Lower bounds from smaller clusters, for a biexciton with hole masses 2 and 1 and electron masses 10 and 1

Four point charges move in continuous three-dimensional space, with H = Σ pᵢ²/2mᵢ + Σᵢ<ⱼ qᵢqⱼ/rᵢⱼ and ħ = 1. Particles 1 to 4 have charges −1, +1, +1, −1 and masses 10, 2, 1, 1. E is the bottom of the spectrum, at zero total momentum. Labels such as 12 name groups of particles. Bound E by splitting H.

Bounds are rounded outwards (lower ones down, upper ones up). Gaps, and percentages of them, come from the printed numbers.

If H is split into pieces, E is at least the sum of their ground energies. An attraction −g/r with kinetic energy νk²/2, where the momentum k is conjugate to the separation, has the ground energy −g²/(2ν). An isolated pair has ν = 1/mᵢ + 1/mⱼ:
attracting pairs | g | ν | energy alone
12 | 1 | 0.6 | −5/6
13 | 1 | 1.1 | −5/11
24 | 1 | 1.5 | −1/3
34 | 1 | 2 | −0.25

Drop the repulsions (14, 23) and divide each particle's kinetic energy equally among its attractions. Rounded down, the pairs get ν₁₂ = 0.3; ν₁₃ = 0.55; ν₂₄ = 0.75; ν₃₄ = 1, so E ≥ −½[1/0.3 + 1/0.55 + 1/0.75 + 1/1] ≥ −3.7425. Better, particle 1 gives all to 12; 2 gives all to 12; 3 gives 0.67 to 13 and 0.33 to 34; 4 gives 0.67 to 24 and 0.33 to 34. Then ν₁₂ = 0.6; ν₁₃ = ν₂₄ = 0.67; ν₃₄ = 0.66, and E ≥ −½[1/0.6 + 2 × 1/0.67 + 1/0.66] ≥ −3.0835.

At zero total momentum p₁ can be eliminated, and any combination Σcₙpₙ with cⱼ − cᵢ = 1 (and c₁ = 0) is conjugate to the separation of i and j. A semidefinite program picks
k₁₂ = p₂ + 0.17p₃ + 0.38p₄, ν₁₂ = 0.55
k₁₃ = 0.07p₂ + p₃ + 0.26p₄, ν₁₃ = 0.846
k₂₄ = −0.2p₂ + 0.15p₃ + 0.8p₄, ν₂₄ = 0.966
k₃₄ = 0.05p₂ − 0.44p₃ + 0.56p₄, ν₃₄ = 1.096
To three decimals, Σνk² is 0.596p₂² + 1.096p₃² + 1.099p₄² + 0.199p₂·p₃ + 0.201p₂·p₄ + 0.203p₃·p₄, and twice the kinetic energy is 0.6p₂² + 1.1p₃² + 1.1p₄² + 0.2p₂·p₃ + 0.2p₂·p₄ + 0.2p₃·p₄. Unrounded, the latter minus the former is positive semidefinite. So E ≥ −½[1/0.55 + 1/0.846 + 1/0.966 + 1/1.096] ≥ −2.4740.

A triple can also keep part of a repulsion. Each takes a positive part of the kinetic form, which fixes its three ν (rounded here, with their shares of the isolated values; the rest of each is spent in triples that lack that pair). Its energy is at least inf (hφ)/φ for its Hamiltonian h and any φ > 0 (Barta). Here log φ is a polynomial of 255 terms in compactified distances, and Bernstein expansions verify the infimum. With optimized shares:
123: potential −0.53/r₁₂ − 0.78/r₁₃ + 0.71/r₂₃, with ν₁₂ = 0.3069 (51%), ν₁₃ = 0.6452 (59%), ν₂₃ = 0.5467 (36%). Its pair 13 alone would have −0.4715, and the triple is above −0.47590.
124: potential −0.47/r₁₂ − 0.74/r₂₄ + 0.73/r₁₄, with ν₁₂ = 0.2916 (49%), ν₂₄ = 0.7116 (47%), ν₁₄ = 0.1494 (14%). Its pair 24 alone would have −0.3848, and the triple is above −0.38826.
134: potential −0.22/r₁₃ − 0.48/r₃₄ + 0.27/r₁₄, with ν₁₃ = 0.3520 (32%), ν₃₄ = 0.8588 (43%), ν₁₄ = 0.1345 (12%). Its pair 34 alone would have −0.1341, and the triple is above −0.13535.
234: potential −0.26/r₂₄ − 0.52/r₃₄ + 0.29/r₂₃, with ν₂₄ = 0.5305 (35%), ν₃₄ = 0.9569 (48%), ν₂₃ = 0.0805 (5.4%). Its pair 34 alone would have −0.1413, and the triple is above −0.14349.
So E ≥ −0.47590 − 0.38826 − 0.13535 − 0.14349 ≥ −1.1430.

Alternatively, keep all six forces. At each distance R of its nuclei, a hydrogen molecule's electrons lie above the clamped curve W(R), which includes 1/R and is bounded below separately. Let −ε(s) be the resulting lower bound on the nuclear motion sk²/2 + W, so that ε(0) = 1.1746. Reversing all charges, let 2 and 3 play the molecule's electrons, with an inverse mass of at least a = 0.5, and keep only the relative motion of 1 and 4, whose inverse masses, rounded down, add up to ν = 1.1. Scaling gives s = ν/a ≥ 2.2, and E ≥ −ε/a = −1.0118/0.5 ≥ −2.0236. Better, give a share θ of the whole potential to this molecule, with a = 0.5, and the rest to a second, of opposite charges, in which 1 and 4 play the electrons, with inverse mass b = 0.1. What is left lets the nuclei vibrate with s = (1.1 − 2b)/a ≥ 1.8 and (1.5 − 2a)/b ≥ 5. So E ≥ −1.0118θ²/a − 1.0118(1 − θ)²/b, whose maximum, near θ = 0.833, is at least −1.6864. The value ε = 1.0118 isn't set by the well, but is all that is proved about W beyond R = 170.

From above, the separately calculated fragments 12 + 34 give E ≤ −1.0833, which 200 correlated Gaussians don't improve. Relative to that energy:
pieces | E ≥ | gap | seconds
pairs, equal shares | −3.7425 | 245% | –
pairs, tuned shares | −3.0835 | 185% | –
pairs, mixed momenta | −2.4740 | 128% | 0.04
triples | −1.1430 | 5.5% | 71
one hydrogen molecule | −2.0236 | 87% | –
two hydrogen molecules | −1.6864 | 56% | –
Thus −1.1430 ≤ E ≤ −1.0833, from the row for triples. Triples close 96% of the gap that pairs leave.

The rest is uncertified. The triples' own trial energies add up to −1.1332, so up to about 16% of their gap comes from bounding them, and the rest from the splitting. With the repulsions dropped, the best triples would give about −2.40. The last column is the loss, relative to |E|, of the best splitting without that triple and its copies.
triple | loss without it
123 | 26%
124 | 25%
134 | 8.5%
234 | 9.0%